Ground-state bootstrap of a loop of three Josephson junctions

Superconducting islands 1 and 2 and the ground, 0, are joined by the junctions 1–0, 1–2 (two pairs at a time, flux phase π/2) and 2–0 (two pairs at a time). A junction of the default area, 1, has capacitance C and Josephson energy 0.5, in units of e²/2C. H = 4nᵀc⁻¹n + V, where c is the capacitance matrix in units of C, nⱼ = −i ∂/∂φⱼ counts Cooper pairs, with no cut-off, and
  V = −0.5 cos φ₁ − 0.5 cos 2φ₂ + 0.5 sin(2φ₁ − 2φ₂).
Bound the ground energy E₀ on both sides.

Bounds are rounded outwards (lower ones down, upper ones up). Gaps and growth factors come from the printed numbers, and keep two significant digits.

Here c = [2, −1; −1, 2], so the charging energy is (8n₁² + 8n₁n₂ + 8n₂²)/3. The ground state is invariant under φ₂ → φ₂ + π. For an angle θ, write i[H, θ] = 2κm with [θ, m] = i, and V′ = i[m, V]. The stationarity of m sin tθ is the recursion 2κt⟨m cos tθ m⟩ = ⟨V′ sin tθ⟩ − ½κt³⟨cos tθ⟩. For instance, at t = 1:
  θ = 2φ₁ − 2φ₂: κ = 32/3, m = 0.25n₁ − 0.25n₂, V′ = 0.125 sin φ₁ − 0.25 sin 2φ₂ + 0.5 cos(2φ₁ − 2φ₂)
    ⟨m cos θ m⟩ = (6⟨cos 2φ₁⟩ + 3⟨cos(φ₁ − 2φ₂)⟩ − 256⟨cos(2φ₁ − 2φ₂)⟩ − 3⟨cos(3φ₁ − 2φ₂)⟩ − 6⟨cos(2φ₁ − 4φ₂)⟩ + 12⟨sin(4φ₁ − 4φ₂)⟩)/1024
  θ = φ₁: κ = 8/3, m = n₁ + 0.5n₂, V′ = 0.5 sin φ₁ + 0.5 sin 2φ₂ + 0.5 cos(2φ₁ − 2φ₂)
    ⟨m cos θ m⟩ = (3 − 16⟨cos φ₁⟩ − 3⟨cos 2φ₁⟩ − 3⟨cos(φ₁ + 2φ₂)⟩ + 3⟨cos(φ₁ − 2φ₂)⟩ − 3⟨sin(φ₁ − 2φ₂)⟩ + 3⟨sin(3φ₁ − 2φ₂)⟩)/64
  θ = 2φ₂: κ = 32/3, m = 0.25n₁ + 0.5n₂, V′ = 0.125 sin φ₁ + 0.5 sin 2φ₂ − 0.25 cos(2φ₁ − 2φ₂)
    ⟨m cos θ m⟩ = (12 − 6⟨sin 2φ₁⟩ − 256⟨cos 2φ₂⟩ − 3⟨cos(φ₁ + 2φ₂)⟩ + 3⟨cos(φ₁ − 2φ₂)⟩ − 12⟨cos 4φ₂⟩ + 6⟨sin(2φ₁ − 4φ₂)⟩)/1024

For a real periodic F, H is the local energy ε = (H exp F)/exp F plus a positive form in the operators ∂ⱼ − ∂ⱼF. Take
  F = 0.16 cos φ₁ + 0.05 cos 2φ₂ − 0.05 sin(2φ₁ − 2φ₂)
  ∂₁F = −0.16 sin φ₁ − 0.1 cos(2φ₁ − 2φ₂)
  ∂₂F = −0.1 sin 2φ₂ + 0.1 cos(2φ₁ − 2φ₂)
  ε = (−228 − 275 cos φ₁ + 128 cos 2φ₁ + 50 sin 2φ₁ + 125 cos 2φ₂ + 80 cos(φ₁ + 2φ₂) − 80 cos(φ₁ − 2φ₂) + 80 sin(φ₁ − 2φ₂) − 125 sin(2φ₁ − 2φ₂) + 50 cos 4φ₂ − 80 sin(3φ₁ − 2φ₂) − 50 sin(2φ₁ − 4φ₂) − 50 cos(4φ₁ − 4φ₂))/3750
A sum of squares proves ε ≥ −0.21, so E₀ ≥ −0.21.

At level L, an operator O combines products of up to L of V's exponentials, and of up to L − 1 with one nⱼ. Every state has ⟨O†O⟩ ≥ 0, and the ground state is stationary and has ⟨O†[H, O]⟩ ≥ 0 too. The least and greatest ⟨H⟩ that they allow bound E₀, by exactly checked semidefinite duals. The gap is from the lower bound to the best trial energy, relative to the energy gained from V, −E₀ ≈ 0.0697.

L | operators | lower, from ⟨O†O⟩ alone | lower | upper | gap | seconds
1 | 9 | −0.1300 | −0.0818 | none | 0.17 | 0.08
2 | 35 | −0.06988 | −0.0696989 | 3.4596 | 4.7×10⁻⁵ | 2

Trial states give E₀ ≤ −0.0579 (a product state) and E₀ ≤ −0.0696956 (all |nⱼ| ≤ 15). With constraints left out at level 2:

restriction | lower | distance from the best trial energy grows by
only multiples of one term's angle | −0.06985 | ×47
⟨O†[H, O]⟩ ≥ 0 only at level 1, stationarity kept | −0.06982 | ×38
no new operator uses 2φ₁ − 2φ₂ | −0.07041 | ×220
no new operator uses φ₁ | −0.07019 | ×150
no new operator uses 2φ₂ | −0.07041 | ×220

The constraints bound other means too. The last two columns are uncertified.

mean of | certified at level 2, with ⟨H⟩ ≤ the trial energy | an optimum of ⟨O†O⟩ ≥ 0 at level 1 | product state
cos φ₁ | [0.18230, 0.18269] | 0.28 | 0.18
sin(2φ₁ − 2φ₂) | [−0.04707, −0.04696] | −0.11 | −0.00011
cos 2φ₂ | [0.04696, 0.04707] | 0.11 | 0.047
n₁² | [0.02123, 0.02132] | 0.034 | 0.017
n₁n₂ | [−0.004450, −0.004427] | −0.0097 | 0 within 10⁻⁴
cos(2φ₁ − 2φ₂) | [0.000972, 0.001049] | −0.019 | 0.00059
n₂² | [0.008859, 0.008895] | 0.019 | 0.0044

Second-order perturbation theory gives −0.070313, which is provably too low.